Barta and Temple with polynomials for a Coulomb-plus-linear potential in a ball

(a) A particle in the unit ball, with ψ = 0 on the boundary, has H = −∇² + V with V = −6/r − 2r (ħ²/2m = 1). E₀ is its lowest energy with angular momentum ℓ = 2. Enclose E₀.
(b) As in (a), with V = −6/r − 30r.

Bounds are rounded outwards (lower ones down, upper ones up), the second level without V is rounded down, and energy variances are rounded up. Gaps and percentages come from the rounded numbers as printed.

(a) Writing ψ = r²Yf(r), with Y a spherical harmonic, makes f a radial function in 7 dimensions, with ∇²f = f″ + 6f′/r and weight r⁶.

If f > 0 inside, Barta's inequality gives E₀ ≥ inf U, where U = Hf/f.

For f = (1 − r)(1 − 3r/4) = 1 − 7r/4 + 3r²/4, Hf = 9/(2r) − 13r/2 + 7r²/2 − 3r³/2, and
  r(4 − 3r)(U − 61/3) = 18 − 190r/3 + 53r² + 6r³ = 6r(r − 2/3)² + 61(r − 33/61)² + 9/61 ≥ 0
so E₀ ≥ 61/3 > 20.333.

For f = (1 − r)(1 − r + r²/5) = 1 − 2r + 6r²/5 − r³/5, Hf = 6/r − 24/5 − 22r/5 + 26r²/5 − 12r³/5 + 2r⁴/5, and
  r(5 − 5r + r²)(U − 104/5) = 30 − 98r + 88r² − 54r³/5 − 2r⁴ = (r − 1/2)²[(1 − r)(74/5 + 2r) + 334/305] + (36481/610)(r − 126/191)² ≥ 0
so E₀ ≥ 104/5 = 20.8.

Without V the second level of this sector is j² > 82, with j the second zero of the Bessel function of order 5/2. As for hydrogen, −(1/8)∇² − 6/r ≥ −1²/(1/8) = −8, which leaves 7/8 of the kinetic energy. As
  V + 6/r + 2 = 2 − 2r = 2(1 − r) ≥ 0
H's second level is E₁ ≥ 287/4 − 8 − 2 > 61 = ρ. If E₁ ≥ ρ, then (H − E₀)(H − ρ) ≥ 0, so a state of mean energy η < ρ and variance σ² gives Temple's bounds η − σ²/(ρ − η) ≤ E₀ ≤ η.

For f = 1 − 7r/4 + 3r²/4, (H − 22)f = 9/(2r) − 22 + 32r − 13r² − 3r³/2. Averaging over the normalized measure, ⟨rⁿ⟩ = 7/(n + 7). Then
  ‖f‖² = ⟨1 − 7r/2 + 73r²/16 − 21r³/8 + 9r⁴/16⟩ = 1 − 49/16 + 511/144 − 147/80 + 63/176 = 13/1980
  (f, (H − 22)f) = ⟨9/(2r) − 239/8 + 591r/8 − 171r²/2 + 181r³/4 − 57r⁴/8 − 9r⁵/8⟩ = 21/4 − 239/8 + 4137/64 − 133/2 + 1267/40 − 399/88 − 21/32 = 1/3520
  ‖(H − 22)f‖² = ⟨81/(4r²) − 198/r + 772 − 1525r + 3165r²/2 − 766r³ + 73r⁴ + 39r⁵ + 9r⁶/4⟩ = 567/20 − 231 + 772 − 10675/8 + 7385/6 − 2681/5 + 511/11 + 91/4 + 63/52 = 419/17160
so η = 22 + (1/3520)/(13/1980) = 4585/208 and σ² = (419/17160)/(13/1980) − (9/208)² < 3.72. Thus E₀ ≥ 4585/208 − 3.72/(61 − 4585/208) > 21.947.

So 21.947 ≤ E₀ ≤ 22.044, a gap of 0.29% of the kinetic energy (33.3). Numerically (uncertified) E₀ ≈ 22.0042. On the same scale the lower bounds 20.333, 20.800 and 21.947 miss it by 5.0%, 3.6% and 0.17%, and the upper by 0.12%.

(b) For f = (1 − r)(1 − 2r/3) = 1 − 5r/3 + 2r²/3, Hf = 4/r + 2/3 − 34r + 50r² − 20r³, and
  r(1 − r)(3 − 2r)(U − 1) = 12 − r − 97r² + 148r³ − 60r⁴ = r(r − 2/3)²(68 − 60r) + (61/3)(r − 281/366)² + 95/6588 ≥ 0
so E₀ ≥ 1.

For f = (1 − r)(1 − 3r²/5) = 1 − r − 3r²/5 + 3r³/5, Hf = 72/5 − 204r/5 + 132r²/5 + 18r³ − 18r⁴, and
  (5 − 3r²)(U − 20/7) = 404/7 − 132r + 60r²/7 + 90r³ = (r − 2/3)²(900/7 + 90r) + (4/7)(1 − r) ≥ 0
so E₀ ≥ 20/7 > 2.85.

As for hydrogen, −(1/8)∇² − 6/r ≥ −1²/(1/8) = −8, which leaves 7/8 of the kinetic energy. As
  V + 6/r + 30 = 30 − 30r = 30(1 − r) ≥ 0
H's second level is E₁ ≥ 287/4 − 8 − 30 > 33 = ρ.

For f = 1 − 7r/4 + 3r²/4, (H − 4)f = 9/(2r) − 4 − 55r/2 + 99r²/2 − 45r³/2. Averaging over the normalized measure, ⟨rⁿ⟩ = 7/(n + 7). Then
  ‖f‖² = ⟨1 − 7r/2 + 73r²/16 − 21r³/8 + 9r⁴/16⟩ = 1 − 49/16 + 511/144 − 147/80 + 63/176 = 13/1980
  (f, (H − 4)f) = ⟨9/(2r) − 95/8 − 137r/8 + 757r²/8 − 519r³/4 + 153r⁴/2 − 135r⁵/8⟩ = 21/4 − 95/8 − 959/64 + 5299/72 − 3633/40 + 1071/22 − 315/32 = 29/31680
  ‖(H − 4)f‖² = ⟨81/(4r²) − 36/r − 463/2 + 1331r/2 + 631r²/4 − 5085r³/2 + 14751r⁴/4 − 4455r⁵/2 + 2025r⁶/4⟩ = 567/20 − 42 − 463/2 + 9317/16 + 4417/36 − 7119/4 + 9387/4 − 10395/8 + 14175/52 = 731/9360
so η = 4 + (29/31680)/(13/1980) = 861/208 and σ² = (731/9360)/(13/1980) − (29/208)² < 11.9. Thus E₀ ≥ 861/208 − 11.9/(33 − 861/208) > 3.72.

So 3.72 ≤ E₀ ≤ 4.14, a gap of 1.3% of the kinetic energy (33.3). Numerically (uncertified) E₀ ≈ 3.928. On the same scale the lower bounds 1.00, 2.85 and 3.72 miss it by 8.8%, 3.2% and 0.62%, and the upper by 0.64%.